Casimir bounds for Fe₆ as a doubly bridged pair of triangles

Sites 1, 6 are Fe²⁺ (s = 2); sites 2, 3, 4, 5 are Fe³⁺ (s = 5/2). H = Σ J Sᵢ·Sⱼ over 8 bonds (model values, cm⁻¹):
J = 60 on 2–5, 3–4
J = 10 on 2–3, 4–5
J = −4 on 1–2, 1–3, 4–6, 5–6
Bound E₀, the lowest of its 32,400 energies, by splitting H into solvable pieces.

Bounds are rounded outwards (lower ones down, upper ones up). Gaps, the slack and its shares come from the printed numbers.

If H is a sum of pieces, E₀ is at least the sum of their lowest eigenvalues. S(A) sums the spins on the sites A, so S(A)² = Σ s(s+1) + 2Σ Sᵢ·Sⱼ. Two such spins of sizes a and b, coupled to c (written a ⊗ b → c), have S(A)·S(B) = [c(c+1) − a(a+1) − b(b+1)]/2. Images are under the 4 symmetries generated by (2 3)(4 5) and (1 6)(2 4)(3 5).

Minimizing each bond, E₀ ≥ −4×4×2×(5/2) − 2×10×(5/2)×(5/2 + 1) − 2×60×(5/2)×(5/2 + 1) = −1305. That would need S₂·S(3,5) = −2×8.75 = −17.5, below its minimum −15.

A star is a site with some of its neighbours. A linear program shares the couplings among stars:
  5 S₂·S(3,5) ≥ −5×(5/2)×(5 + 1) = −75; likewise S₃·S(2,4), S₄·S(3,5) and S₅·S(2,4)
  −4 S₁·S₂ ≥ −4×2×(5/2) = −20; likewise S₁·S₃, S₄·S₆ and S₅·S₆
  50 S₂·S₅ ≥ −50×(5/2)×(5/2 + 1) = −437.5; likewise S₃·S₄
Pairs in several pieces get their full J: 2×5 = 10 on 2–3; 50 + 2×5 = 60 on 2–5 (and pairs equivalent by symmetry). So E₀ ≥ −4×75 − 4×20 − 2×437.5 = −1255. Triangles such as S(1,2,3)² gain nothing. Bicliques such as S(2,4)·S(3,5) gain nothing.

S(A)², S(B)² and S(A)·S(B) commute, so mixed pieces are solvable too, bonded or not:
  −(5/3) S₁·S(2,5) + (25/2) S(2,5)² is least at 2 ⊗ 0 → 2: −(5/3)×0 + (25/2)×0 = 0 [4 images]
  −(7/3) S₂·S(1,4) + (5/6) S(1,4)² is least at 5/2 ⊗ 7/2 → 6: −(7/3)×(35/4) + (5/6)×(63/4) = −175/24 [4 images]
  5 S₂·S(3,5) + (7/6) S(3,5)² is least at 5/2 ⊗ 5 → 5/2: 5×(−15) + (7/6)×30 = −40 [4 images]
Pairs in several pieces get their full J: −5/3 − 7/3 = −4 on 1–2; 5/3 − 5/3 = 0 on 1–4; 2×5 = 10 on 2–3; 2×7/3 − 2×7/3 = 0 on 2–4; 2×25 + 2×5 = 60 on 2–5 (and pairs equivalent by symmetry). Subtract the squares' s(s+1) terms, (10/3)×6 + (338/3)×(35/4) = 6035/6. So E₀ ≥ −4×175/24 − 4×40 − 6035/6 = −1195.

Any state's mean energy bounds E₀ from above. A collinear state with 2, 4 down frustrates 1–2, 4–6 and gives −2×375 − 2×62.5 − 2×20 + 2×20 = −875. In a coupled state Sᵢ acts as gᵢS(A) (projection theorem), with g = 1 at first. Joining A to B adds the energy K times the product S(A)·S(B), where K = Σ J gᵢgⱼ over the bonds between them:
  Align S(2,4) to 5: g = 1/2.
  Align S(3,5) to 5: g = 1/2.
  S₁ with S₆, 2 ⊗ 2 → 0: product (0 − 6 − 6)/2 = −6, K = 0, energy 0.
  S(2,4) with S(3,5), 5 ⊗ 5 → 0: product (0 − 30 − 30)/2 = −30, K = 2×10×(1/2)×(1/2) + 2×60×(1/2)×(1/2) = 35, energy −1050.
So E₀ ≤ −1050, with S = 0.

method | certified E₀ | relative gap to −1121.22
8 bonds | ≥ −1305.0 | 16%
+ 18 stars | ≥ −1255.0 | 12%
+ 2 triangles | ≥ −1255.0 | 12%
+ 1 biclique | ≥ −1255.0 | 12%
12 pieces as above | ≥ −1195.0 | 6.6%
SDP, ⟨O†O⟩ ≥ 0 for O linear in the spins (6 moments, <0.1 s) | ≥ −1234.7 | 10%
SDP, O quadratic (45 moments, <0.1 s) | ≥ −1126.7 | 0.49%
collinear | ≤ −875.0 | 22%
coupled | ≤ −1050.0 | 6.4%
diagonalization (blocks ≤ 470, 0.2 s) | −1121.23 to −1121.22 | 0

Uncertified ⟨Sᵢ·Sⱼ⟩, averaged over images, in the ground state (coupled state in brackets): 0.80 (0.00) on 1–2, −4.86 (−7.50) on 2–3, −8.43 (−7.50) on 2–5. The last split's slack, −1121.22 + 1195 = 73.78, divides among its pieces by how far their means in that state (from unrounded correlations) exceed their minima:
piece | mean | minimum | share with images
−(5/3) S₁·S(2,5) + 12.5 S(2,5)² | 8.1 | 0 | 44%
−(7/3) S₂·S(1,4) + (5/6) S(1,4)² | −1.6 | −175/24 | 31%
5 S₂·S(3,5) + (7/6) S(3,5)² | −35.4 | −40 | 25%

Diagonalization finds S = 0 for the ground state. It puts other total spins, led by 1, above −1120.71, so at least 0.51 cm⁻¹ higher.